12 repelling beads joined by 11 springs into a tree

Classical beads a to l move in three dimensions. Each of the springs ab, bc, bi, bj, bk, bl, cd, cg, ch, de, df has the energy r²/2, and each of the 66 pairs of beads adds 1/r, r being their distance. Springs can cross. Enclose the lowest energy E₀.

Bounds are rounded outwards (lower ones down, upper ones up), the best c down, and energies in other dimensions up. Unless stated otherwise, gaps come from the printed bounds.

For any w > 0, 1/r ≥ m(w) − wr²/2 with m = (3/2)w^(1/3), and equality at w = 1/r³. Giving each pair a weight w leaves Σ m(w) plus a quadratic form in the positions, with the matrix Ω = L − L(w), where L is the springs' graph Laplacian and L(w) that of the weights. So Ω ⪰ 0 proves E₀ ≥ Σ m(w).

Equal weights. The degrees are 1, 6, 4, 3, 1, 1, 1, 1, 1, 1, 1, 1, and det(λ − L) = λ(λ − 1)⁶(λ⁵ − 16λ⁴ + 85λ³ − 168λ² + 90λ − 12). Its lowest nonzero root, 0.202, must cover the eigenvalue 12w of L(w), so w = 0.01683 (rounded down) and E₀ ≥ 25.37.

Paths. There are 11, 24, 21, 10 pairs at graph distances D = 1, 2, 3, 4. Try w = c/D³. By Cauchy–Schwarz a pair's r² is at most D times the sum of r² along a shortest path, so it loads each spring there by c/D², shared equally among such paths. The loads, divided by c, are
bc: 1 + 8/4 + 17/9 + 10/16 = 5.5139
cd: 1 + 5/4 + 11/9 + 10/16 = 4.0972
ab bi bj bk bl: 1 + 5/4 + 3/9 + 2/16 = 2.7083
cg ch: 1 + 3/4 + 7/9 = 2.5278
de df: 1 + 2/4 + 3/9 + 5/16 = 2.1458
Loads up to 1 keep Ω ⪰ 0, so c ≈ 0.1814. The unrounded c gives m ≈ 0.8491, 0.4245, 0.2830, 0.2123 and E₀ ≥ 27.59. Testing Ω directly allows c = 0.2959, for 32.48.

Free weights. E is convex in the Gram matrix of the beads, so its minimum in 11 dimensions is easy to find, and its unrounded distances give the best w, here rounded down.
pairs | D | r | w | m | r in 3D
ab bi bj bk bl | 1 | 1.417 | 0.351 | 1.0581 | 1.39–1.49
bc | 1 | 2.225 | 0.0907 | 0.6739 | 2.27
cd | 1 | 1.836 | 0.161 | 0.8160 | 1.85
cg ch | 1 | 1.297 | 0.457 | 1.1554 | 1.29
de df | 1 | 1.272 | 0.485 | 1.1785 | 1.27
ac ci cj ck cl | 2 | 3.041 | 0.0355 | 0.4930 | 2.86–3.76
ai aj ak al ij ik il jk jl kl | 2 | 2.088 | 0.109 | 0.7165 | 1.84–2.75
bd | 2 | 3.863 | 0.0173 | 0.3879 | 3.92
bg bh | 2 | 2.931 | 0.0397 | 0.5117 | 2.98
ce cf | 2 | 2.895 | 0.0412 | 0.5181 | 2.92
dg dh | 2 | 2.301 | 0.082 | 0.6517 | 2.29
ef | 2 | 1.749 | 0.186 | 0.8562 | 1.72
gh | 2 | 1.979 | 0.128 | 0.7560 | 1.93
ad di dj dk dl | 3 | 4.556 | 0.0105 | 0.3285 | 4.02–5.36
ag ah gi gj gk gl hi hj hk hl | 3 | 3.652 | 0.0205 | 0.4105 | 3.11–4.39
be bf | 3 | 4.830 | 0.00887 | 0.3105 | 4.90
eg eh fg fh | 3 | 3.221 | 0.0299 | 0.4656 | 2.95–3.47
ae af ei ej ek el fi fj fk fl | 4 | 5.473 | 0.0061 | 0.2741 | 4.87–6.30
Ω has the diagonal 0.114, 4.04, 2.574, 1.635, 0.189, 0.189, 0.131, 0.131, 0.114, 0.114, 0.114, 0.114, and exact elimination finds only the positive pivots 0.114, 0.339, 1.09, 1.19, 0.002, 0.0007, 0.002, 0.0009, 0.004, 0.003, 0.002. So E₀ ≥ 37.41. Weights of 14 digits (0.02 s) give 37.45, and with the best of 150 descents in 3D,
37.45 ≤ E₀ ≤ 37.78.

Relative to the upper bound, the gap is 33% with equal weights, 27% with paths, 14% with the best c and 0.87% with free weights. The relaxed optimum spans 8 dimensions (numerically), with Σx² = 50.7, 4.21, 2.18, 2.18, 2.18, 2.18, 1.96, 1.53 along its principal axes. The trial has Σx² = 53.5, 7.91, 7.12. Of the gap, from unrounded values, 0.1% is the quadratic form Ω, and the tangents lose 99.9%, led by the rows of ai (54.6%), ag (19.7%) and ac (8.9%). The best energies found in 1D (50.96) and in 2D (38.75) obey the same bound.